Delsarte–Yudin bounds for 124 pure states on ℂP⁵ with the frame potential (1 − r²)⁶

N = 124 pure states of a system with 6 levels act as classical particles. Unit vectors x and y have the distance r = √(1 − |⟨x,y⟩|²). The energy E sums (1 − r²)⁶ over all 7626 pairs, and E₀ is its minimum.

Bounds are rounded outwards (lower ones down, upper ones up). Gaps come from the printed bounds, and shares of the gap are rounded so that they add up.

With t = |⟨x,y⟩|², a pair has f(t) = t⁶. The zonal polynomials of ℂP⁵ are P₁ = (6t − 1)/5, P₂ = (28t² − 14t + 1)/15, P₃ = (120t³ − 108t² + 24t − 1)/35, P₄ = (495t⁴ − 660t³ + 270t² − 36t + 1)/70, … By the addition theorem, each structure factor S_k = 1 + (1/62) Σ_pairs P_k(t) is a sum of squares. For h = Σ c_k P_k,
E = 7688 c₀ − 62 h(1) + Σ_pairs (f − h) + 62 Σ_(k≥1) c_k S_k,
so E₀ ≥ 7688 c₀ − 62 h(1) if h ≤ f and c₁, c₂, … ≥ 0.

Where should h touch f? The uniform moments are ⟨t^j⟩ = 1/6, 1/21, 1/56, … If S₁ to S_m vanished, a particle's 123 partners would have Σ t^j = 124⟨t^j⟩ − 1 = 59/3, 103/21, 17/14, … up to j = m. Rule m, the Gauss or Radau quadrature for these sums, puts w partners at each root t of a polynomial. As f's derivatives are nonnegative, its Hermite interpolant there is an h ≤ f. Each has c_k ≥ 0, and proves E₀ ≥ 62 Σ w f. The last column is the rule's own 1 + Σ w P_(m+1)(t), which no real configuration can make negative. All entries are calculated from the unrounded t and w.
m | polynomial | t (w) | f(t) | lower bound | S_(m+1)
1 | 369t − 59 | 0.160 (123) | 1.671×10⁻⁵ | 0.12 | −3.3
2 | t(413t − 103) | 0 (44.14), 0.249 (78.86) | 0, 0.0002406 | 1.1764 | 0.031
At m = 3, 1232t² − 301t − 1 has a root outside (0, 1). Rule 2 has S₄ = 2.2, S₅ = 0.33, S₆ = 1.2, S₇ = 0.97, S₈ = 1.0, and nothing negative up to k = 14, so by duality those degrees add nothing.

For an explicit h of degree 2, round the nodes to 0, 0.25, 0.25 (doubled where h is tangent). Calculated unrounded and shown to 8 decimals, f's divided differences are
order 0: 0, 0.00024414, 0.00024414
order 1: 0.00097656, 0.00585938
order 2: 0.01953125
h = 0.00097656t + 0.01953125t(t − 0.25)
= −0.00390625t + 0.01953125t²
= 0.00027902 + 0.00488281 P₁ + 0.01046317 P₂.
Here f − h = t(t − 0.25)² f⁽³⁾(ξ)/6 ≥ 0, h(1) = 0.015625 and E₀ ≥ 1.176.

The best of 673 numerical descents has, numerically, 5 kinds of site (54 + 27 + 24 + 18 + 1), with t from 0 to 0.255. Its verified energy gives 1.1764 ≤ E₀ ≤ 1.1898. Relative to the upper bound, the gap is 90% at degree 1 and 1.1% at 2.

Of the remaining gap of 0.0134, Σ (f − h) supplies 10.1% (all shares are uncertified, and from unrounded values). Here the trial's pairs are assigned to the relaxed optimum's nearest shell in t:
r | partners, relaxed | partners, trial | share of gap
0.866 | 78.9 | 78.73 | 8.4%
1.000 | 44.1 | 44.27 | 1.7%
The S_k supply 89.9%. Forbidding P_k at degree 2 adds the last column to the relative gap. A 0 means zero within the solvers' tolerance.
k | c_k | relaxed S_k | trial S_k | share of gap | loss
1 | 0.00484 | 0 | 0.0072 | 16.3% | 99%
2 | 0.0104 | 0 | 0.015 | 73.6% | 88%

No slack term can exceed the gap, so a ground state has every r ≥ 0.7 (by interval bounds on the last f − h; the trial's least is 0.863) and S₁ ≤ 0.0134/(62c₁) ≤ 0.045.